The best order of 7 unequal ions in a linear harmonic trap

7 classical particles move on the x axis: 4 of kind A (charge q = 1, trap energy 0.5x²), 1 of kind B (charge q = 4, trap energy 2x²) and 2 of kind C (charge q = 6, trap energy 3x²). A pair at distance r adds qq′/r. Find the order in the ground state, and enclose its energy E₀.

Bounds, including the cost of other orders, are rounded outwards (lower ones down, upper ones up), and the closest rival's energy down and its slack up. Percentages come from the printed bounds.

Clusters first. Write each trap energy as kx²/2. The k total 20, so Lagrange's identity bounds the trap energy below by Σ_pairs kk′r²/40, and each pair can be minimized alone.
pair | number | energy | best r | minimum
AA | 6 | (1/40)r² + 1/r | 2.714 | 0.5526
AB | 4 | (1/10)r² + 4/r | 2.714 | 2.2104
AC | 8 | (3/20)r² + 6/r | 2.714 | 3.3156
BC | 2 | (3/5)r² + 24/r | 2.714 | 13.2625
CC | 1 | (9/10)r² + 36/r | 2.714 | 19.8938
So E₀ ≥ 85.10. The sum of a triple's three such pair energies has the minimum (certified as below) AAA 1.8497 (×4), ABA 5.2693 (×6), ACA 7.5000 (×12), ACB 19.8529 (×8), ACC 27.9865 (×4), BCC 51.4159 (×1). Each pair lies in 5 triples, and dividing the total by 5 gives E₀ ≥ 90.23. The 35 clusters of 4, divided by 10, give 95.09. The 21 clusters of 5, divided by 10, give 99.25.

In a fixed order each pair energy is convex in x′ − x, so it lies above its tangent at trial positions, a constant force qq′/r². The particles then decouple. With G the net force on one from the others, minimizing kx²/2 − Gx gives E ≥ E_trial − Σ (kx − G)²/(2k) for that whole order. Take AABCCAA at −3.68, −2.92, −1.84, −0.26, 1.52, 2.81, 3.6. For each later particle, a row gives the distance, the pair energy and the force on that particle.
A₁ | 0.76, 1.31579, 1.7313 | 1.84, 2.17391, 1.1815 | 3.42, 1.75439, 0.513 | 5.2, 1.15385, 0.2219 | 6.49, 0.15408, 0.0237 | 7.28, 0.13736, 0.0189
A₂ | 1.08, 3.7037, 3.4294 | 2.66, 2.25564, 0.848 | 4.44, 1.35135, 0.3044 | 5.73, 0.17452, 0.0305 | 6.52, 0.15337, 0.0235
B₃ | 1.58, 15.18987, 9.6138 | 3.36, 7.14286, 2.1259 | 4.65, 0.86022, 0.185 | 5.44, 0.73529, 0.1352
C₄ | 1.78, 20.22472, 11.3622 | 3.07, 1.9544, 0.6366 | 3.86, 1.5544, 0.4027
C₅ | 1.29, 4.65116, 3.6056 | 2.08, 2.88462, 1.3868
A₆ | 0.79, 1.26582, 1.6023
particle | G | kx | slack
A₁ | −3.6903 | −3.68 | 5.3×10⁻⁵
A₂ | −2.9045 | −2.92 | 0.00012
B₃ | −7.449 | −7.36 | 0.00099
C₄ | −1.4267 | −1.56 | 0.0015
C₅ | 9.022 | 9.12 | 0.00080
A₆ | 2.8791 | 2.81 | 0.0024
A₇ | 3.5694 | 3.6 | 0.00047
The rows' pair energies sum to 6.68938 + 7.63858 + 23.92824 + 23.73352 + 7.53578 + 1.26582, and the trap adds 35.36765. The minimum for AABCCAA is therefore in [106.1526, 106.1590].

trial for AABCCAA | lower | upper | gap/E₀
equal spacing 1.2 from −3.7, matched to the equilibrium | 55 | 114 | 56%
equilibrium rounded to 0.1 | 105.62 | 106.24 | 0.58%
equilibrium rounded to 0.01 | 106.1526 | 106.1590 | 0.0060%
equilibrium rounded to 0.001 | 106.158384 | 106.158417 | 3.1×10⁻⁵%
Measured from the final upper bound, the cluster bounds leave 20%, 15%, 10% and 6.5%.

The closest rival, AAACCBA, taken at −3.73, −2.99, −2.34, −1.16, 0.59, 2.24, 3.51, has the unbalanced forces 0.025, 0.02, −0.003, −0.137, 0.185, −0.099, 0.021, so it can't go below its energy less its slack, 106.296 − 0.007 = 106.289. Certifying all 54 orders (up to reflection) at their equilibria, in interval arithmetic, took 0.08 s. The table has the lowest 14 and the highest two.
rank | order | spacings | E, at least
1 | AABCCAA | 0.76, 1.08, 1.59, 1.78, 1.30, 0.78 | 106.158413
2 | AAACCBA | 0.74, 0.65, 1.18, 1.76, 1.64, 1.27 | 106.295
3 | AACBCAA | 0.78, 1.29, 1.55, 1.55, 1.29, 0.78 | 106.534
4 | AACCABA | 0.78, 1.29, 1.77, 1.10, 0.97, 1.25 | 106.597
5 | AACACBA | 0.78, 1.28, 1.10, 1.08, 1.63, 1.27 | 106.671
6 | AAABCCA | 0.73, 0.63, 0.97, 1.54, 1.81, 1.52 | 106.843
7 | AABCACA | 0.76, 1.08, 1.57, 1.09, 1.12, 1.50 | 106.919
8 | AAACBCA | 0.74, 0.64, 1.17, 1.53, 1.58, 1.51 | 106.960
9 | AABACCA | 0.75, 1.06, 0.93, 1.07, 1.80, 1.51 | 107.030
10 | AAACCAB | 0.74, 0.65, 1.18, 1.75, 1.13, 1.02 | 107.106
11 | AAAACCB | 0.72, 0.61, 0.58, 1.10, 1.75, 1.72 | 107.30
12 | ABACACA | 1.25, 0.96, 1.09, 1.09, 1.12, 1.50 | 107.37
13 | AAACACB | 0.73, 0.64, 1.17, 1.08, 1.08, 1.71 | 107.37
14 | AACBACA | 0.78, 1.28, 1.53, 0.90, 1.09, 1.49 | 107.43
53 | CAAABAC | 1.04, 0.50, 0.48, 0.81, 0.89, 1.10 | 112.01
54 | CAAAABC | 1.03, 0.49, 0.46, 0.47, 0.80, 1.56 | 112.56
The first equilibrium's energy is at most 106.158414. So 106.158413 ≤ E₀ ≤ 106.158414, and the ground state is AABCCAA. Any inequivalent order costs at least 0.13 more, about 0.12% of E₀.